Lower bounds from smaller clusters, for charges (−1, +3, −1, −1, −1) of masses (1.5, 1, 1, 1, 1) in a plane

Five point charges move in a continuous plane, with H = Σ pᵢ²/2mᵢ + Σᵢ<ⱼ qᵢqⱼ/rᵢⱼ and ħ = 1. Particles 1 to 5 have charges −1, +3, −1, −1, −1 and masses 1.5, 1, 1, 1, 1. E is the bottom of the spectrum, at zero total momentum. No exclusion principle is imposed, as if identical particles were bosons or all had different internal states. Labels such as 12 name groups of particles. Bound E by splitting H.

Bounds are rounded outwards (lower ones down, upper ones up). Gaps, and percentages of them, come from the printed numbers.

If H is split into pieces, E is at least the sum of their ground energies. An attraction −g/r with kinetic energy νk²/2, where the momentum k is conjugate to the separation, has the ground energy −2g²/ν. An isolated pair has ν = 1/mᵢ + 1/mⱼ:
attracting pairs | g | ν | energy alone
12 | 3 | 5/3 | −10.8
23, 24, 25 | 3 | 2 | −9

Drop the repulsions (13, 14, 15, 34, 35, 45) and divide each particle's kinetic energy equally among its attractions. Rounded down, the pairs get ν₁₂ = 11/12; ν₂₃ = ν₂₄ = ν₂₅ = 1.25, so E ≥ −2[9/(11/12) + 3 × 9/1.25] ≥ −62.837. Better, particle 2 gives 0.5 to 12, 0.17 to 23, 0.17 to 24 and 0.16 to 25. Then ν₁₂ = 7/6; ν₂₃ = ν₂₄ = 1.17; ν₂₅ = 1.16, and E ≥ −2[9/(7/6) + 2 × 9/1.17 + 9/1.16] ≥ −61.716.

At zero total momentum p₁ can be eliminated, and any combination Σcₙpₙ with cⱼ − cᵢ = 1 (and c₁ = 0) is conjugate to the separation of i and j. A semidefinite program picks
k₁₂ = p₂ + 0.682p₃ + 0.682p₄ + 0.682p₅, ν₁₂ = 1.411
k₂₃ = −0.225p₂ + 0.775p₃ + 0.004p₄ + 0.004p₅, ν₂₃ = 1.68
k₂₄ = −0.225p₂ + 0.004p₃ + 0.775p₄ + 0.004p₅, ν₂₄ = 1.68
k₂₅ = −0.225p₂ + 0.004p₃ + 0.004p₄ + 0.775p₅, ν₂₅ = 1.68
To three decimals, Σνk² is 1.666p₂² + 1.665p₃² + 1.665p₄² + 1.665p₅² + 1.333p₂·p₃ + 1.333p₂·p₄ + 1.333p₂·p₅ + 1.333p₃·p₄ + 1.333p₃·p₅ + 1.333p₄·p₅, and twice the kinetic energy is 1.667p₂² + 1.667p₃² + 1.667p₄² + 1.667p₅² + 1.333p₂·p₃ + 1.333p₂·p₄ + 1.333p₂·p₅ + 1.333p₃·p₄ + 1.333p₃·p₅ + 1.333p₄·p₅. Unrounded, the latter minus the former is positive semidefinite. So E ≥ −2[9/1.411 + 3 × 9/1.68] ≥ −44.900.

A triple can also keep part of a repulsion. Each takes a positive part of the kinetic form, which fixes its three ν (rounded here, with their shares of the isolated values; the rest of each is spent in triples that lack that pair). Its energy is at least inf (hφ)/φ for its Hamiltonian h and any φ > 0 (Barta). Here log φ is a polynomial of 255 terms in compactified distances, and Bernstein expansions verify the infimum. With optimized shares:
123 (and likewise 124, 125): potential −1/r₁₂ − 1.14/r₂₃ + 1/r₁₃, with ν₁₂ = 0.5315 (32%), ν₂₃ = 0.7107 (36%), ν₁₃ = 0.3351 (20%). Its pair 12 alone would have −3.763, and the triple is above −4.4774.
234 (and likewise 235, 245): potential −0.93/r₂₃ − 0.93/r₂₄ + 1/r₃₄, with ν₂₃ = 0.5846 (29%), ν₂₄ = 0.5846 (29%), ν₃₄ = 0.3709 (19%). Its pair 23 alone would have −2.959, and the triple is above −3.2709.
So E ≥ −3 × 4.4774 − 3 × 3.2709 ≥ −23.245.

From above, 300 correlated Gaussians give E ≤ −20.990, in ball arithmetic. Relative to that energy:
pieces | E ≥ | gap | seconds
pairs, equal shares | −62.837 | 199% | –
pairs, tuned shares | −61.716 | 194% | –
pairs, mixed momenta | −44.900 | 114% | 0.03
triples | −23.245 | 11% | 120
Thus −23.245 ≤ E ≤ −20.990, from the row for triples. Triples close 91% of the gap that pairs leave.

The rest is uncertified. The triples' own trial energies add up to −23.001, so up to about 11% of their gap comes from bounding them, and the rest from the splitting. With the repulsions dropped, the best triples would give about −44.1. In the Gaussian state the repulsion is 8.40 (13, 14, 15) and 6.63 (34, 35, 45), or 63% of the pairs' gap of 23.910. Each triple's mean in that state exceeds its bound. The last column is the loss, relative to |E|, of the best splitting without that triple and its copies.
triple | mean | excess, over all copies | loss without it
123 (×3) | −4.0883 | 1.1673 | 47%
234 (×3) | −2.9086 | 1.0869 | 40%

The relaxations' optimal ⟨1/r⟩, beside the Gaussian state's:
pairs | coupling | pairs' optimum | triples' optimum | Gaussians
12 | −3 | 8.50 | 6.1 | 6.22
13, 14, 15 | +1 | dropped | 2.3 | 2.80
23, 24, 25 | −3 | 7.14 | 4.4 | 4.26
34, 35, 45 | +1 | dropped | 1.8 | 2.21